A strict-correlation bound on the ground state of four electrons hopping on 9 sites of a simple cubic lattice

A finite lattice model has four spin-½ electrons, at most two per site. The sites are A (1,1,0), B (1,0,1), C (0,1,1), D (1,1,1), E (1,2,1), F (1,0,2), G (0,1,2), H (1,1,2), J (1,2,2). The Coulomb pair energy 60/r is rounded to w = 60, 42, 35, 30, 27 at squared distances r² = 1, 2, 3, 4, 5. A pair on one site has w = 90. A trap 18r² around D gives the rounded site energies v = A 18, B 18, C 18, D 0, E 18, F 36, G 36, H 18, J 36. With n_i counting the particles on site i, the Hamiltonian is Ĥ = T + Σ v_i n_i + W, where W is the total repulsion and T hops with amplitude −t = −10 along the bonds AD, BD, BF, CD, CG, DE, DH, EJ, FH, GH, HJ. E₀ is its lowest eigenvalue.

Bounds are rounded outwards (lower ones down, upper ones up). Gaps come from the printed numbers.

The pair energies are
   A  B  C  D  E  F  G  H  J
A 90 42 42 60 42 27 27 30 27
B    90 42 60 30 60 35 42 27
C       90 60 42 35 60 42 35
D          90 60 42 42 60 42
E             90 27 35 42 60
F                90 42 60 30
G                   90 60 42
H                      90 60
J                         90

Upper bounds. Without hopping, the best configuration (list of occupied sites) is ABEH, with repulsion 42 + 42 + 30 + 30 + 42 + 42 = 228 and site energy 72, so E₀ ≤ 300. A trial vector from diagonalizing 1296 states of least |S_z| gives E₀ ≤ 259.62, with ⟨n⟩ = A 0.93, B 0.56, C 0.29, D 0.23, E 0.56, F 0.38, G 0.34, H 0.33, J 0.38. Gaps are relative to the 40.38 that hopping gains.

Lower bounds. For any potential u, Ĥ = (T + Σ (v_i + u_i) n_i) + (W − Σ u_i n_i). The first part describes free fermions, and is at least the sum of its lowest filled levels, which are rounded down here. The second is classical, and is at least its minimum over the 414 configurations.
1. Take u = 0. The filled levels sum to −2·16.78 + 2·10.45 = −12.66. The classical minimum is 195, at AFGJ. So E₀ ≥ 182.34 (gap 191%).
2. Take u = −v, which leaves bare hopping. The filled levels sum to −2·28.29 − 2·10.00 = −76.58. The classical minimum is 228 + 72 = 300, at ABEH. So E₀ ≥ 223.42 (gap 90%).
3. Take the mean field of the trial occupations, Σ_{j≠i} w_ij ⟨n_j⟩ + 45⟨n_i⟩, rounded and shifted: u = (0, 12, 20, 63, 12, 2, 4, 28, 2). The filled levels sum to 2·12.16 + 2·18.40 = 61.12. The classical minimum is 244 − 87 = 157, at CDFJ. So E₀ ≥ 218.12 (gap 103%).
4. Maximize over u, which is Kohn–Sham theory with the strictly correlated functional, and round: u = (8, 14, 20, 52, 14, 0, 7, 24, 0). The filled levels sum to 2·11.70 + 2·23.80 = 71.00. The classical minimum is 211 − 43 = 168, at ABEG (tied with ABEH, ACFJ, ADFJ and BCEH). So E₀ ≥ 239.00 (gap 51%).

Before u is rounded, mixtures of the free ground states and of the classical minima share one density, A 0.97, B 0.53, C 0.12, D 0.38, E 0.53, F 0.47, G 0.10, H 0.43, J 0.47 (uncertified). The gap of 20.62 has two sources: the trial vector lies 9.22 above step 4's sum of levels and 11.40 above its classical minimum. Eight of the vector's likeliest configurations are
configuration | repulsion W | Σu | W − Σu above its minimum | probability
ABEH | 42 + 42 + 30 + 30 + 42 + 42 = 228 | 60 | 0 | 0.102
ABEG | 42 + 42 + 27 + 30 + 35 + 35 = 211 | 43 | 0 | 0.097
ABGJ | 42 + 27 + 27 + 35 + 27 + 42 = 200 | 29 | 3 | 0.057
AEFG | 42 + 27 + 27 + 27 + 35 + 42 = 200 | 29 | 3 | 0.057
ABCJ | 42 + 42 + 27 + 42 + 27 + 35 = 215 | 42 | 5 | 0.054
ACEF | 42 + 42 + 27 + 42 + 35 + 27 = 215 | 42 | 5 | 0.054
ACFJ | 42 + 27 + 27 + 35 + 35 + 30 = 196 | 28 | 0 | 0.052
ABCE | 42 + 42 + 42 + 42 + 30 + 42 = 240 | 56 | 16 | 0.040

Changing the hopping, with u optimized anew and each gap relative to that hopping's gain:
t | E₀ ≥, with u = 0 | E₀ ≥, best u | E₀ ≤ | gap
1 | 230.1 | 296.71 | 299.04 | 243%
3 | 224.2 | 285.45 | 294.03 | 144%
10 | 182.3 | 239.00 | 259.62 | 51%
30 | 34.4 | 93.88 | 123.62 | 17%
100 | −499.6 | −438.31 | −405.43 | 4.7%